Weighted cluster bounds for the two-orbital Hubbard model on the two-leg ladder at n = 2

Spin-½ electrons move on an infinite one-dimensional lattice with sites A and B in each cell. Each site i also has a second orbital, labelled i′. Each cell's bonds, with the far end's cell offset in brackets, are of two types:
  α (legs): A–A(1), B–B(1), with t = 1, t′ = 1
  β (rungs): A–B, with t = 0.7, t′ = 0.7
Each site has three bonds.

  H = Σ_bonds [−t T_ij − t′ T_i′j′] + Σ_sites [(U/2) q_i² + (U₂/2) q_i′² + ε′ q_i′ + U′ q_i q_i′],

with T_ij = Σ_σ (c†_iσ c_jσ + h.c.) and q_i = n_i − 1. Here U = 4, U₂ = 4, ε′ = 1 and U′ = 4. There are n = 2 electrons per site, or 4 per cell, and e is the ground-state energy per site. How well do clusters of 2 to 4 sites bound e from below?

Bounds are rounded outwards (lower ones down, upper ones up), and levels are rounded down unless marked “about”. Unless stated otherwise, gaps and percentages come from the printed numbers.

Single bonds. Sharing each site's terms equally among its bonds writes H as a sum of two-site operators h.
  α, 2 per cell: h = −(T_12 + T_1′2′) + (2/3)(q_1² + q_1′² + q_2² + q_2′²) + (4/3)(q_1 q_1′ + q_2 q_2′) + (1/3)(q_1′ + q_2′). With N = 0 to 8 electrons the lowest levels are 14/3, 5/3, 4/3 − (2/3)√10 ≥ −0.7749, 2/3 − (2/3)√19 ≥ −2.2393, −3.0621, 1 − (2/3)√19 ≥ −1.9060, 2 − (2/3)√10 ≥ −0.1082, 8/3 and 6.
  β, 1 per cell: h = −0.7(T_12 + T_1′2′) + (2/3)(q_1² + q_1′² + q_2² + q_2′²) + (4/3)(q_1 q_1′ + q_2 q_2′) + (1/3)(q_1′ + q_2′). The levels are 14/3, 59/30, 4/3 − (1/15)√541 ≥ −0.2173, 29/30 − (1/15)√1261 ≥ −1.4008, −1.9505, 1.3 − (1/15)√1261 ≥ −1.0674, 2 − (1/15)√541 ≥ 0.4493, 89/30 and 6.
The minima add, so e ≥ [2 × (−3.0621) − 1.9505]/2 ≥ −4.0374.

Upper bounds come from trial states. Uncorrelated sites, filled at random so as to minimize just the on-site terms, have energy −1. A Hartree–Fock state with no appreciable local spins and about equal densities on all sites gives e ≤ −1.3375. Matrix-product states of bond dimension 16, 40 and 100 give e ≤ −1.3208, −1.4300 and −1.4807. A gap is the distance from a lower bound to −1.4807, relative to the energy −1 + 1.4807 = 0.4807 gained over the uncorrelated sites.

Anderson's clusters. Averaging a ground state over the lattice's symmetries keeps its energy and gives equivalent terms equal means. All sites are equivalent. So if a cluster operator h has the same total coefficient, for each type of term, as one cell of H − μ Σ (q_i + q_i′), then 2e = ⟨h⟩, which is at least the lowest level λ of h over all sectors of particle number and Sᶻ. Each bound has its own best μ, and a cluster's means refer to a mixture of the lowest states of h with the right density. The table gives the lower bound on e when each total is shared equally, and when the shares are optimized. Sites are named by position, so B1 is site B of cell 1.
row | sites | shape | bonds | largest sector | equal weights | optimized | gap | seconds
(a) | A0 B0 A1 | path | 1α 1β | 400 | −3.5332 | −2.9420 | 304% | 0.6
(b) | A0 B0 A1 B1 | 4-ring | 2α 2β | 4900 | −2.7526 | −2.7526 | 265% | 2
(c) | A0 A1 B1 A2 | star | 2α 1β | 4900 | −2.6804 | −2.1587 | 141% | 10
At equal size, optimized (c) beats (b) despite having fewer bonds.

Number the sites as listed, from 1. Row (a) has bonds α 13, β 12. In its certificate, at μ = 0.5, h is the sum over rows of the coefficient times the average of the operators.
operators | equal share | mean at equal shares (uncertified) | optimized coefficient, rounded
q_i², total 4:
  q_1² | 1/3 | 0.43 | 2.56
  q_2² | 1/3 | 0.96 | −0.01
  q_3² | 1/3 | 0.43 | 1.45
q_i′², total 4:
  q_1′² | 1/3 | 0.43 | 2.56
  q_2′² | 1/3 | 0.96 | −0.01
  q_3′² | 1/3 | 0.43 | 1.45
q_i q_i′, total 8:
  q_1 q_1′ | 1/3 | −0.15 | 5.12
  q_2 q_2′ | 1/3 | −0.92 | −0.02
  q_3 q_3′ | 1/3 | −0.16 | 2.9
q_i′, total 1:
  q_1′ | 1/3 | 0.03 | 0.55
  q_2′ | 1/3 | −0.96 | −0.05
  q_3′ | 1/3 | −0.07 | 0.5
q_i, total −1:
  q_1 | 1/3 | −0.03 | −0.55
  q_2 | 1/3 | 0.96 | 0.05
  q_3 | 1/3 | 0.07 | −0.5
The terms that leave no choice add −2 T_13 − 2 T_1′3′ − 0.7 T_12 − 0.7 T_1′2′.
With 0, 1, 2, … electrons the lowest levels are about 16.00, 6.80, 0.14, −3.72, −5.883, −5.887, −5.894, −5.887, −5.883, −3.72, 0.14, 6.80, 16.00. The proved minimum gives e ≥ −5.8940/2 = −2.9470. A separate certificate, not shown, has less rounded coefficients, and its own minimum over all particle numbers gives −2.9420. Equal weights let ⟨q_2⟩ exceed ⟨q_1⟩ by 0.99, and the optimum brings both to about 0.03.

Reweighting (a) gains 0.5912, or 29% of its gap at equal weights. By the unrounded bounds of separate runs, reweighting only q_i′ with q_i gives 56% of that gain, only q_i q_i′ gives 46% and only q_i² with q_i′² gives 32%. Reweighting all but q_i′ with q_i gives 78%, all but q_i q_i′ gives 56% and all but q_i² with q_i′² gives 56%.

The gap 1.4613 of (a) splits among the terms of H by the difference of their uncertified means:
term | coefficient per site | mean in the bound | in the best trial state | part of the gap
T_ij on α bonds | −1 | 1.7193 | 0.6119 | 1.1074
T_i′j′ on α bonds | −1 | 1.7193 | 0.6119 | 1.1074
T_ij on β bonds | −0.35 | 0.5875 | 0.5749 | 0.0044
T_i′j′ on β bonds | −0.35 | 0.5876 | 0.5749 | 0.0044
q_i² | 2 | 0.4126 | 0.5884 | 0.3516
q_i′² | 2 | 0.4126 | 0.5884 | 0.3516
q_i q_i′ | 4 | −0.1791 | −0.4361 | −1.0280
q_i′ | 1 | −0.0261 | −0.4636 | −0.4375

Result: −2.1587 ≤ e ≤ −1.4807, a gap of 141%. The lower bound comes from row (c), by a separate certificate that is not shown. The best mean-field energy found, −1.3375, is too high by 0.1432 to 0.8212.